A moment hierarchy for spins 3/2 on a decagonal bipyramid

All 12 sites have spin s = 3/2. H = Σ J Sᵢ·Sⱼ over 30 bonds:
J = 3 on 1–2, 1–10, 2–3, 3–4, 4–5, 5–6, 6–7, 7–8, 8–9, 9–10
J = 1 on 1–11, 1–12, 2–11, 2–12, 3–11, 3–12, 4–11, 4–12, 5–11, 5–12, 6–11, 6–12, 7–11, 7–12, 8–11, 8–12, 9–11, 9–12, 10–11, 10–12
It has 1.7×10⁷ states and 40 site symmetries. Enclose its ground-state energy E₀.

Bounds, including those in the coupled state's steps, are rounded outwards (lower ones down, upper ones up). Gaps and percentages come from the printed bounds.

Luttinger–Tisza. As a matrix, J + diag(μ) ⪰ 0 for μ = 6 on {1…10} and 1.67 on {11,12}. Then H + ½Σ μSᵢ² is a sum of squares, and E₀ ≥ −½Σ μ s(s+1) = −½(10×6×3.75 + 2×1.67×3.75) ≥ −118.763. With s² instead, unentangled states have ⟨H⟩ ≥ −71.258.

Or split H into solvable pieces and their symmetry images, and add up the minima. S(A) sums the spins on the sites A:
  S₁·S(2,10) ≥ −(3/2)×(3 + 1) = −6 [10 images]
  0.25 S(1,2,11)² ≥ 0.25×(1/2)×(3/2) = 0.1875 [20 images]
Pairs in several pieces get their full J: 2×1 + 2×0.5 = 3 on 1–2; 2×0.5 = 1 on 1–11 (and pairs equivalent by symmetry). Subtract the squares' s(s+1) terms, 15×3.75 = 56.25. So E₀ ≥ −10×6 + 20×0.1875 − 56.25 = −112.5. Luttinger–Tisza's optimum would make S₁·S(2,10) ≈ −7.1, below its minimum.

From above, couple spins of sizes a and b to c (a ⊗ b → c), step by step. In a coupled state Sᵢ acts as gᵢS(A) (projection theorem), with g = 1 at first. Joining A to B adds the energy K times the product S(A)·S(B), where K = Σ J gᵢgⱼ over the bonds between them:
  Align S(2,4,11) to 9/2: g = 1/3, inner bonds 2×1×2.25 = 4.5.
  Align S(5,7,12) to 9/2: g = 1/3, inner bonds 2×1×2.25 = 4.5.
  S(5,7,12) with S₆, 9/2 ⊗ 3/2 → 3: product (12 − 24.75 − 3.75)/2 = −8.25, K = 2×3×(1/3) + 1×(1/3) = 7/3, energy −19.25; g scales by (24.75 − 8.25)/12 = 11/8 and −3/8.
  S(5,6,7,12) with S₉, 3 ⊗ 3/2 → 9/2: product (24.75 − 12 − 3.75)/2 = 4.5, K = 1×(11/24) = 11/24, energy 2.0625; g scales by (12 + 4.5)/24.75 = 2/3 and 1/3.
  S(2,4,11) with S₃, 9/2 ⊗ 3/2 → 3: product (12 − 24.75 − 3.75)/2 = −8.25, K = 2×3×(1/3) + 1×(1/3) = 7/3, energy −19.25; g scales by (24.75 − 8.25)/12 = 11/8 and −3/8.
  S(2,3,4,11) with S₁₀, 3 ⊗ 3/2 → 9/2: product (24.75 − 12 − 3.75)/2 = 4.5, K = 1×(11/24) = 11/24, energy 2.0625; g scales by (12 + 4.5)/24.75 = 2/3 and 1/3.
  S₁ with S(2,3,4,10,11), 3/2 ⊗ 9/2 → 3: product (12 − 3.75 − 24.75)/2 = −8.25, K = 3×(11/36) + 3×(1/3) + 1×(11/36) = 20/9, energy −55/3; g scales by (3.75 − 8.25)/12 = −3/8 and 11/8.
  S(1,2,3,4,10,11) with S₈, 3 ⊗ 3/2 → 9/2: product (24.75 − 12 − 3.75)/2 = 4.5, K = 1×(121/288) = 121/288, energy 121/64; g scales by (12 + 4.5)/24.75 = 2/3 and 1/3.
  S(1,2,3,4,8,10,11) with S(5,6,7,9,12), 9/2 ⊗ 9/2 → 0: product (0 − 24.75 − 24.75)/2 = −24.75, K > 1.615676, energy < −39.9879.
So E₀ ≤ 2×4.5 − 2×19.25 + 2×2.0625 − 55/3 + 121/64 − 39.9879 < −81.805, with S = 0.

Matrix-product states of spin 1 keeping 10, 30, 100 and 300 multiplets (3 s) certify E₀ ≤ −88.177, −89.277, −89.343 and −89.343. From below, minimize ⟨H⟩ over moments that obey ⟨O†O⟩ ≥ 0 for O in a growing span of operators, and two commutator conditions that any ground state meets. Quadratics are Sᵢ·Sⱼ, Sᵢ×Sⱼ and the symmetric traceless tensors SᵢᵃSⱼᵇ (also with i = j). Gaps are relative to the best trial energy, −89.343:
  the identity and the 12 spins, which is Luttinger–Tisza with the best μ (7 moments, <0.1 s): E₀ ≥ −118.751, gap 33%
  + quadratics on the 30 bonds (64 moments, <0.1 s): E₀ ≥ −92.254, gap 3.3%
  + quadratics on all 66 pairs (122 moments, 0.1 s): E₀ ≥ −90.639, gap 1.5%
  + ⟨[H, Sᵢ·Sⱼ×Sₖ]⟩ = 0 (122 moments, <0.1 s): E₀ ≥ −90.604, gap 1.4%
  + ⟨[O†, [H, O]]⟩ ≥ 0 (122 moments, 0.3 s): E₀ ≥ −90.329, gap 1.1%
  + Sᵢ(Sⱼ·Sₖ) and Sᵢ·Sⱼ×Sₖ on connected sites (890 moments, 2 s): E₀ ≥ −89.637, gap 0.33%
So −7.4698 ≤ E₀/12 ≤ −7.4452. Entanglement gains at least −71.258 + 89.343 = 18.085, and the enclosure's width, 0.294, is 1.6% of that.

The quadratics gain 28.112 in reaching −90.639. That bound falls to −92.944 (8% of the gain lost) without Sᵢ·Sⱼ, falls to −106.302 (56% of the gain lost) without Sᵢ×Sⱼ and falls to −90.686 (under 1% of the gain lost) without the tensors.

Uncertified mean ⟨Sᵢ·Sⱼ⟩ in the last relaxation (trial state in brackets):
  distance 1: −2.67 (−2.71) on 10 pairs like 1–2, −0.48 (−0.40) on 20 pairs like 1–11
  distance 2: 1.95 (1.96) on 10 pairs like 1–3, −1.63 (−1.68) on 10 pairs like 1–4, 1.61 (1.63) on 10 pairs like 1–5, −1.47 (−1.53) on 5 pairs like 1–6, 2.25 (2.25) on 11–12
The pieces' gap of 26% arises as the trial state's unrounded correlations give S₁·S(2,10) ≈ −5.42 against −6 and 0.25 S(1,2,11)² ≈ 1.06 against 0.1875.

With ⟨H⟩ at most the trial energy, quadratics and commutators certify that in any ground state ⟨Sᵢ·Sⱼ⟩, averaged over the 20 pairs like 1–11, is in [−0.67, −0.26], out of [−3.75, 2.25]. Likewise S(S+1) ≤ 4.6, so the total spin is at most 1.